Orientation of HCdBr in 30 kV/cm

Treat HCdBr as a rigid linear rotor with B = 1.778 GHz. A static field of 30 kV/cm acts on its dipole of 2.24 D (B3LYP/def2-TZVPPD). The coupling is 0.5034 GHz per D·kV/cm. In units of B, rounded, with constants dropped and nuclear spin ignored,

H = J² − 19 cos θ,

where θ is the angle between axis and field. The angular momentum J has projection M = 0 on the field. Bound the lowest energy E in this sector, and its ⟨cos θ⟩. All claims are about this model, not about experiment.

Bounds, including derived ones and the tabulated min U and max U, are rounded outwards (lower ones down, upper ones up). Slacks come from the printed numbers.

Put c = cos θ and write the state's θ dependence as f(c). Then H takes f to −(1 − c²)f″ + 2cf′ + (−19c)f. Dropping the derivatives gives E ≥ −19.00, from c = 1. The field-free state f = 1 has ⟨c⟩ = 0 and ⟨c²⟩ = 1/3, so E ≤ 0.00.

For f = exp(∫W dc) the local energy is

U = −19c + 2cW − (1 − c²)(W′ + W²),

and Barta's inequalities put E between its least and greatest values on [−1, 1]. The least is concave in W, so finding a good polynomial W is a convex problem.

W = 2.8 gives U = −7.84 − 13.4c + 7.84c², with minimum −13.566 at c = 0.85.

W = 3.501 − 0.6873c gives U ≈ −11.5697 − 7.18553c + 9.72272c² − 4.81247c³ + 0.47238c⁴, with minima −13.3727 at c = 0.7 and −13.3726 at c = 1.

W = 3.75967 − 1.2307c + 0.297c² gives U ≈ −12.904419 − 2.820608c + 6.695152c² − 7.335016c³ + 3.659657c⁴ − 0.731036c⁵ + 0.088209c⁶, with minima −13.35061 at c = 0.51 and −13.35087 at c = 0.92.

In the table, Ritz's upper bound uses a polynomial f of one degree more than W. Degree 25 gives E ≤ −13.34724991, which is 13.3 below the field-free state's energy. Slack is the distance from min U up to that bound, relative to 13.3. The moments are those of the dual optimum, an uncertified distribution on the lowest points of U.

degree of W | min U | slack | max U | Ritz | ⟨c⟩ | ⟨c²⟩ | time
0 | −13.57 | 1.7% | 14 | −10.0 | 0.839 | 0.703 | 30 ms
1 | −13.373 | 0.19% | 11 | −12.66 | 0.837 | 0.723 | 60 ms
2 | −13.3509 | 0.027% | 9 | −13.256 | 0.837 | 0.725 | 80 ms
3 | −13.34803 | 0.0059% | 7 | −13.3404 | 0.837 | 0.725 | 100 ms
5 | −13.347306 | 0.00042% | 4 | −13.3472428 | 0.837 | 0.726 | 200 ms
7 | −13.3472571 | 5.4×10⁻⁵% | 1 | −13.34724990 | 0.837 | 0.726 | 300 ms

The state of degree 25 has ⟨c⟩ = 0.837 and ⟨c²⟩ = 0.726. Altogether −13.3472571 ≤ E ≤ −13.34724991, or about −23.73 GHz for HCdBr. Barta's lower bound is closer than Ritz's upper one at degree 0, 1, 2 and 3. The constant W = 19/2 would make U flat, and the bound exact, if the cos²θ coupling were W² ≈ 90.3 in place of 0.

E is concave in the coupling x = 19 of cos θ, with slope −⟨cos θ⟩. Lower bounds on either side (each from its own W), with the Ritz bound at x (rounded up), therefore enclose the slope. W of degree 0 gives E ≥ −5.49 at x = 9 and E ≥ −22.13 at 29, so (−5.49 + 13.34)/10 ≤ ⟨cos θ⟩ ≤ (−13.34 + 22.13)/10, or 0.785 ≤ ⟨cos θ⟩ ≤ 0.879. W of degree 1 gives E ≥ −10.884 at x = 16 and E ≥ −15.902 at 22, so (−10.884 + 13.347)/3 ≤ ⟨cos θ⟩ ≤ (−13.347 + 15.902)/3, or 0.821 ≤ ⟨cos θ⟩ ≤ 0.852. W of degree 7 gives E ≥ −13.263537 at x = 18.9 and E ≥ −13.431021 at 19.1, so (−13.263537 + 13.347249)/0.1 ≤ ⟨cos θ⟩ ≤ (−13.347249 + 13.431021)/0.1, or 0.83712 ≤ ⟨cos θ⟩ ≤ 0.83772. The mean dipole of HCdBr along the field is between 1.8751 and 1.8765 D.

Gaps and ratios use the printed bounds unless stated. Intermediate decimals and uncertified values are each rounded from full precision. The final lower bound is the table's at degree 7.